Bosons with frustrated hopping on the Shastry–Sutherland lattice at filling 1/4

Each site of the infinite Shastry–Sutherland lattice (a square lattice with orthogonal diagonals in every second square) holds any number of bosons, n = b†b. A site has 4 square bonds and 1 diagonal bond.
H = Σ_square K_ij + Σ_diagonal K_ij + Σ u_i, with K_ij = b_i†b_j + h.c. and u = 10n(n − 1).
Bound e, the lowest energy per site at mean density ⟨n⟩ = 1/4.

Bounds and percentage ranges are rounded outwards (lower ends down, upper ends up). Gaps and other percentages come from the printed numbers.

Anderson's bound writes H as a sum of overlapping cluster Hamiltonians h, each at least its lowest level. A chemical potential handles the density: replacing u by v = u + 5n shifts e by 1.25. Each h conserves N = Σ n, so small N can be diagonalized (levels at or near the minimum are rounded down, to certified floors). For the tail of large N, h is bounded by a sum of one-site floors, since ±K_ij ≤ n_i + n_j.
A square bond has h = K₁₂ + 0.2(v₁ + v₂). On |0, 2⟩, |1, 1⟩, |2, 0⟩ it is [6, √2, 0; √2, 2, √2; 0, √2, 6]. For N = 0…2 the lowest levels are 0, −0.0001, 1.172. For whole n the floor is 2n² − 2n ≥ 0 on each end, so h ≥ 0 for all N.
A diagonal bond has the same h as a square bond.
So e ≥ −1.25 + 2 × (−0.0001) + 1/2 × (−0.0001) ≥ −1.251.

For the star of bonds around a site, let h be 0.51u + 1.98n at the centre, plus the mean of 0.39u + 1.37n + 2K over its 4 square neighbours, plus 0.1u + 0.34n + 0.5K for its diagonal neighbour. For N = 0…6 the lowest levels are 0, −0.225, −0.2254, −0.062, 0.262, 0.786, 1.85. For whole n the floor is 5.1n² − 5.62n ≥ 1.8n − 2.32 on the centre, 0.975n² − 1.1325n ≥ 1.8n − 1.965 on each of 4 tips and n² − 1.16n ≥ 1.8n − 1.96 on one tip, so h ≥ 1.8N − 12.14, which is at least 0.46 from N = 7 on. The stars add up to H with u replaced by u + 3.69n, so e ≥ −0.9225 − 0.2254 ≥ −1.148.

Trial states bound e from above. The best Gutzwiller product of one-site states that was found has probabilities P(0), P(1), … ≈ 0.752, 0.247, 0.001, <0.001, … with |⟨b⟩| = 0.46; its phases are optimized over a 4-site cell. From its unrounded amplitudes, on-site energy 0.032 and hopping −0.6316 give e ≤ −0.599. Products of clusters of 2 sites, holding all the diagonal bonds, give −0.607. Those of 3 sites, holding 1/3 of the square bonds and 2/3 of the diagonal bonds, give −0.614. Those of 4 sites, holding 1/2 of the square bonds and 1/2 of the diagonal bonds, give −0.620.

In the table, a cluster's bonds first have equal weights within a class, each with its share of its ends. Then each u, n and bond gets its own weight. The chemical potential is optimized for every entry. Sectors up to the listed N (lower for a row's smaller clusters) are certified one by one. A star's rim is the bonds among its tips. Gaps from the reweighted bounds to −0.620 are relative to T = 0.645, the size of the hopping energy in the cluster product.
clusters | sites | N ≤ | states in the largest sector | e ≥ (equal) | e ≥ (reweighted) | gap | seconds
bonds | 2, 2 | 24 | 25 | −1.251 | −1.251 | 98% | 0.4
pairs of adjacent bonds of one class + diagonal bonds | 3, 2 | 4 | 15 | −1.251 | −1.251 | 98% | 0.09
triangles | 3 | 4 | 15 | −0.834 | −0.751 | 20% | 0.07
4-rings + diagonal bonds | 4, 2 | 5 | 56 | −1.251 | −1.251 | 98% | 0.05
two triangles on one bond | 4 | 5 | 56 | −0.809 | −0.751 | 20% | 0.07
stars | 6 | 7 | 792 | −1.150 | −1.148 | 82% | 0.6
stars with their rims | 6 | 10 | 3003 | −0.781 | −0.709 | 14% | 15

Once averaged over the lattice's symmetries, a state has the same ⟨n⟩, ⟨u⟩ and ⟨K⟩ throughout each class, and reweighting exploits that. The optimum of the equally weighted stars with their rims has these uncertified averages:
part | averages | its best share of the class's u or K
α: 1 site of degree 5 | ⟨n⟩ = 0.25, ⟨u⟩ = 0.008 | 0.24
β: 2 sites of degree 2 | ⟨n⟩ = 0.39, ⟨u⟩ = 0.058 | 0.65
γ: 2 sites of degree 2 | ⟨n⟩ = 0.08, ⟨u⟩ = 0.0002 | 0.07
δ: 1 site of degree 3 | ⟨n⟩ = 0.26, ⟨u⟩ = 0.006 | 0.04
2 square bonds α–β | ⟨K⟩ = −0.55 | 0.42
2 square bonds α–γ | ⟨K⟩ = −0.28 | 0.27
1 diagonal bond α–δ | ⟨K⟩ = 0.40 | 0.73
2 square bonds β–δ | ⟨K⟩ = −0.58 | 0.31
1 diagonal bond γ–γ | ⟨K⟩ = 0.15 | 0.27
After reweighting, ⟨u⟩ = 0.007 on sites, ⟨K⟩ = −0.43 on square bonds and ⟨K⟩ = 0.30 on diagonal bonds. Leaving the weights of n, of u or of the bonds unoptimized gives −0.738, −0.714 or −0.737. With all weights free, also making equivalent sites agree on every P(n) up to n = 4 adds nothing visible. At the reweighted optimum (−0.709) the 6-site cluster has N = 1 and 2 with weights 0.50 and 0.50, and P(n) ≈ 0.751, 0.249, <0.001, … on a site of degree 5, against 0.751, 0.248, 0.001, <0.001, … in the cluster product. Thus −0.709 ≤ e ≤ −0.620, and the Gutzwiller bound is too high by 3.2% to 18% of T.

With the hopping scaled by s, using reweighted stars with their rims:
s | e ≥ | Gutzwiller e ≤ | its largest |⟨b⟩|
1/4 | −0.176 | −0.143 | 0.44
1/2 | −0.353 | −0.291 | 0.45
3/4 | −0.531 | −0.443 | 0.45
5/4 | −0.889 | −0.759 | 0.46
3/2 | −1.069 (limited by the tail) | −0.921 | 0.47
2 | −1.431 (limited by the tail) | −1.253 | 0.47
As e is concave in s, the true hopping energy at s = 1 is at least (−1.431 + 0.62)/1 = −0.811 and at most (−0.62 + 0.176)/0.75 = −0.592.